A one-dimensional mixture of three Bose gases with contact repulsion

Spinless particles fill an infinite line, with ħ = 1, total density 1 and pair potentials λc δ(x − x′). We bound the ground-state energy per particle, E, at λ = 0.02, 0.2, 1 and 10.

Species | Density | Mass | c with A | c with B | c with C
A (boson) | 0.4 | 1 | 5 | 2 | 4
B (boson) | 0.2 | 1 | 2 | 8 | 1
C (boson) | 0.4 | 1 | 4 | 1 | 4

Bounds on E and e(γ) are rounded outwards (lower ones down, upper ones up). Gaps come from the printed numbers.

A Lieb–Liniger gas of density n, inverse mass μ and coupling g has the energy density μn³e(γ)/2, with γ = g/(μn). Here e rises from γ at weak coupling to π²/3, and is enclosed from its integral equation, at the unrounded γ. The lowest state of any symmetry is bosonic, so this is a lower bound for any set of species that share μ and g. Split H into such pieces, where the μ's of those that hold a species add to at most its 1/mass, and the g's of those that hold a pair to at most its λc. The pieces' energies add to a lower bound.

λ | Piece | n | μ | g | γ | e(γ) ≥ | Energy
0.02 | ABC | 1 | 0.23 | 0.02 | 0.0870 | 0.076563 | 0.008805
0.02 | AB | 0.6 | 0.13 | 0.02 | 0.256 | 0.20554 | 0.002886
0.02 | AC | 0.8 | 0.64 | 0.06 | 0.117 | 0.10105 | 0.016556
0.02 | B | 0.2 | 0.64 | 0.12 | 0.938 | 0.60816 | 0.001557
So E ≥ 0.02980.
0.2 | ABC | 1 | 0.26 | 0.2 | 0.769 | 0.5206 | 0.06768
0.2 | AB | 0.6 | 0.13 | 0.2 | 2.56 | 1.230 | 0.01727
0.2 | AC | 0.8 | 0.61 | 0.6 | 1.23 | 0.7466 | 0.11659
0.2 | B | 0.2 | 0.61 | 1.2 | 9.84 | 2.299 | 0.00561
So E ≥ 0.2071.
1 | ABC | 1 | 0.33 | 1 | 3.03 | 1.359 | 0.2242
1 | AB | 0.6 | 0.046 | 1 | 36.2 | 2.955 | 0.0147
1 | AC | 0.8 | 0.624 | 2.99 | 5.99 | 1.917 | 0.3062
1 | B | 0.2 | 0.624 | 6 | 48.1 | 3.032 | 0.0076
1 | C | 0.4 | 0.046 | 0.01 | 0.543 | 0.3923 | 0.0006
So E ≥ 0.553. Unused coupling: AA 0.01, AC 0.01.
10 | ABC | 1 | 0.93 | 10 | 10.8 | 2.361 | 1.0979
10 | AC | 0.8 | 0.067 | 30 | 560 | 3.266 | 0.0560
10 | A | 0.4 | 0.003 | 10 | 8330 | 3.288 | 0.0003
10 | B | 0.2 | 0.07 | 70 | 5000 | 3.287 | 0.0009
So E ≥ 1.155. Unused coupling: AB 10.

From above, a group of species shares one Lieb–Liniger wavefunction, with μ averaged over its particles and g over its pairs. Groups that overlap are independent, and add the mean field λc n n′ for each two of their species. Separate domains divide the line; n is then the density inside one, and its energy is weighted by its share.

λ | Group | Domain (share) | n | μ | g | γ | e(γ) ≤ | Energy
0.02 | AC | 1 (1) | 0.8 | 1 | 0.085 | 0.106 | 0.09229 | 0.023626
0.02 | B | 1 (1) | 0.2 | 1 | 0.16 | 0.800 | 0.5372 | 0.002149
Mean field adds 0.004800, so E ≤ 0.03058.
0.2 | AC | 1 (1) | 0.8 | 1 | 0.85 | 1.06 | 0.6695 | 0.17139
0.2 | B | 1 (1) | 0.2 | 1 | 1.6 | 8.00 | 2.147 | 0.00859
Mean field adds 0.04800, so E ≤ 0.2280.
1 | A | 1 (0.46) | 20/23 | 1 | 5 | 5.75 | 1.885 | 0.2851
1 | B | 2 (0.54) | 10/27 | 1 | 8 | 21.6 | 2.761 | 0.0379
1 | C | 2 (0.54) | 20/27 | 1 | 4 | 5.40 | 1.833 | 0.2012
Mean field adds 0.1481, so E ≤ 0.673.
10 | ABC | 1 (1) | 1 | 1 | 35.2 | 35.2 | 2.947 | 1.4735
So E ≤ 1.474.

Method | λ = 0.02 | λ = 0.2 | λ = 1 | λ = 10
E ≥, pieces of one species (0.03 s per λ) | 0.01384 | 0.0809 | 0.164 | 0.216
E ≥, pieces of up to two species (0.06 s) | 0.02686 | 0.1837 | 0.472 | 0.791
E ≥, pieces of up to three species (0.07 s) | 0.02980 | 0.2071 | 0.553 | 1.155
E ≤, all independent | 0.03145 | 0.2570 | 1.045 | 9.017
E ≤, one group | 0.03140 | 0.2425 | 0.741 | 1.474
E ≤, all apart | 0.04430 | 0.3208 | 0.879 | 1.519
E ≤, best grouping | 0.03058 | 0.2280 | 0.673 | 1.474
best gap/upper bound | 2.6% | 9.2% | 18% | 22%